Is there a complete gap above band 4 of a body-centred cubic lattice with space group I4₁32?

An atom in the infinite continuum has H = −∇² + V with

V = 1.5 [sin(x + y) + sin(x − y) + cyclic] − 3 (sin 2x cos y sin z + cyclic).

Lengths are in units of a/2π and energies of (2πħ/a)²/2m, for a cube of side a. Reciprocal vectors G = (h, j, l) have integer entries with h + j + l even, and |G|² = h² + j² + l². Bound Δ = min E₅(k) − max E₄(k), over the whole Brillouin zone of the primitive cell. “+ cyclic” adds the two images, under x → y → z → x, of all the terms before it in its sum.

Bounds are rounded outwards (lower ones down, upper ones up), and squared distances are rounded up. Percentages and bounds on Δ come from the printed numbers, unless marked “before rounding” or “by slope”.

Term by term V ≥ −(1.5×6 + 3×3) = −18, and subdividing the cell proves V ≥ v = −9.01. Treated as separate oscillators (uncertified), the wells give Δ ≈ 4.2.

well at (in units of π) | per primitive cell | V | curvatures κ | quanta √(2κ) | lowest level
(1/4, 3/4, 5/4) | 4 | −9.00 | 9.00, 9.00, 18.0 | 4.24, 4.24, 6.00 | −1.76
(1/4, 1/4, 1/4) | 4 | 0 | 6.00, 6.00, 6.00 | 3.46, 3.46, 3.46 | 5.19

Symmetry and time reversal leave 1/48 of the zone, a tetrahedron with corners Γ = (0, 0, 0), N = (1/2, 1/2, 0), P = (1/2, 1/2, 1/2) and H = (1, 0, 0), where |k|² ≤ 1. Plane waves up to a cutoff give upper bounds. On the rest H(k) ≥ d(G) = (|G| − |k|max)² − 9.01. If every d exceeds −0.2, subtracting Σ V|G⟩⟨G|V/(d + 0.2) over them (Schur) gives a lower matrix, whose levels below −0.2 are lower bounds at every k. Where a coarse search puts the edges, the two matrices give:

G² up to | waves | least d | E₄ at H | E₅ at Γ
4 | 19 | (√6 − 1.00)² − 9.01 ≈ −6.9 | ≤ 0.789, no lower bound | ≤ 1.435, no lower bound
10 | 79 | (√12 − 1.00)² − 9.01 ≈ −2.9 | ≤ −1.006, no lower bound | ≤ −0.147, no lower bound
16 | 141 | (√18 − 1.00)² − 9.01 ≈ 1.5 | [−2.556, −1.199] | [−1.019, −0.332]
26 | 321 | (√30 − 1.00)² − 9.01 ≈ 11.0 | [−1.385, −1.363] | [−0.4069, −0.4003]
34 | 429 | (√36 − 1.00)² − 9.01 ≈ 16.0 | [−1.3755, −1.3723] | [−0.4037, −0.4023]

With 429 waves, the symmetry points and corners show that Δ ≤ −0.402 + 1.376 = 0.974:

k | levels for V = 0 | lower bands, roughly | E₄ | E₅
Γ | 0, 2 (×12) | −3.58, −2.53, −2.53 | [−2.536, −2.534] | [−0.404, −0.402]
N | 1/2 (×2), 3/2 (×4) | −3.42, −3.13, −2.54 | [−1.999, −1.996] | [−0.379, −0.376]
P | 3/4 (×4), 11/4 (×12) | −3.30, −3.30, −2.25 | [−2.254, −2.251] | [−0.299, −0.295]
H | 1 (×6) | −3.13, −3.13, −3.13 | [−1.376, −1.372] | [−0.346, −0.341]

In between, use that H(k) − |k|² is affine in k. Cut the domain into eight cells and freeze the four lowest states of each centre. Their top Ritz value is at least E₄ and convex in k, so the corners prove E₄ ≤ −1.318:

corners (worst 6 cells) | top Ritz value there
(7/8, 0, 0), (7/8, 1/8, 0), (7/8, 1/8, 1/8), H | −1.398, −1.446, −1.461, −1.318
(3/4, 0, 0), (7/8, 1/8, 0), (7/8, 1/8, 1/8), (7/8, 0, 0) | −1.503, −1.444, −1.458, −1.401
(3/4, 0, 0), (3/4, 1/4, 0), (3/4, 1/4, 1/4), (7/8, 1/8, 1/8) | −1.438, −1.621, −1.703, −1.478
(3/4, 0, 0), (3/4, 1/4, 0), (7/8, 1/8, 1/8), (7/8, 1/8, 0) | −1.476, −1.626, −1.463, −1.452
(1/2, 0, 0), (3/4, 1/4, 0), (3/4, 1/4, 1/4), (3/4, 0, 0) | −1.760, −1.603, −1.626, −1.488
(1/2, 0, 0), N, P, (3/4, 1/4, 1/4) | −1.578, −1.874, −2.020, −1.703

For E₅, cut the domain afresh, and in each cell add to the lower matrix a large multiple of the projector on the centre's four lowest states. That has rank four, so the least eigenvalue μ is still at most E₅. For any point c, μ − |k − c|² is concave in k, so its least value at the corners bounds the whole cell. With rounded entries this gives E₅ ≥ −0.570:

corners (worst 6 cells) | μ there | c | squared distance to c | least difference
(1/2, 0, 0), (3/4, 1/4, 0), (3/4, 1/4, 1/4), H | −0.473, −0.402, −0.428, −0.529 | (0.81, 0, 0) | 0.097, 0.067, 0.129, 0.037 | −0.570
(1/2, 0, 0), N, (1/2, 1/4, 1/4), (3/4, 1/4, 1/4) | −0.536, −0.456, −0.384, −0.436 | (0.5, 0.17, 0) | 0.029, 0.109, 0.069, 0.132 | −0.568
(1/2, 0, 0), N, (3/4, 1/4, 1/4), (3/4, 1/4, 0) | −0.532, −0.426, −0.450, −0.395 | (0.53, 0.14, 0.03) | 0.022, 0.132, 0.109, 0.062 | −0.559
(1/4, 1/4, 1/4), N, (1/2, 1/4, 1/4), (1/2, 0, 0) | −0.422, −0.472, −0.386, −0.507 | (0.5, 0.21, 0) | 0.127, 0.085, 0.065, 0.045 | −0.557
(1/4, 1/4, 1/4), N, P, (1/2, 1/4, 1/4) | −0.442, −0.510, −0.435, −0.380 | (0.47, 0.47, 0.18) | 0.102, 0.035, 0.105, 0.055 | −0.545
Γ, (1/4, 1/4, 0), (1/4, 1/4, 1/4), (1/2, 0, 0) | −0.511, −0.409, −0.437, −0.428 | (0.17, 0.03, 0.03) | 0.031, 0.056, 0.104, 0.111 | −0.542

Conversely, E₄ ≥ −1.3755 at H and E₅ ≤ −0.4023 at Γ, so Δ ≤ 0.9732. The slack is the distance to that, as a share of its size. Now bisect the worst cell repeatedly, each half keeping its parent's bound if that is better. Here the corner values and distances aren't rounded. For comparison, the last column uses only that √(E + 9.01) has slope at most 1 in k, with at least as many cells.

cells | max E₄ ≤ | min E₅ ≥ | Δ ≥ | slack | time | Δ ≥, by slope
1 + 1 | −0.854 | −1.020 | −0.166 | 117% | 0.8 s | −4.836
8 + 8 | −1.318 | −0.567 | 0.751 | 23% | 5.4 s | −1.937
40 + 40 | −1.372 | −0.458 | 0.914 | 6.1% | 27 s | −0.632
40 + 200 | −1.3723 | −0.4086 | 0.9637 | 0.98% | 140 s | 0.132
40 + 800 | −1.3723 | −0.4038 | 0.9685 | 0.48% | 520 s | 0.516

So 0.9685 ≤ Δ ≤ 0.9732, and the gap is complete. Before rounding, the cutoff's uncertainty in the two levels behind the upper bound makes up nearly all of this interval. Discarding the cells whose bounds rule them out puts the maximum within 0.063 of H, up to symmetry. The oscillator estimate is about 4.3 times the gap.

The same proof at other depths gives:

V scaled by | max E₄ | min E₅ | Δ
0.25 | [1.522, 1.524] | [1.307, 1.309] | [−0.217, −0.213]
0.5 | [1.323, 1.324] | [1.194, 1.196] | [−0.130, −0.127]
0.75 | [0.139, 0.141] | [0.631, 0.636] | [0.490, 0.497]
1 | [−1.3755, −1.3723] | [−0.4038, −0.4023] | [0.9685, 0.9732]

The gap opens between 0.5 and 0.75 times this depth.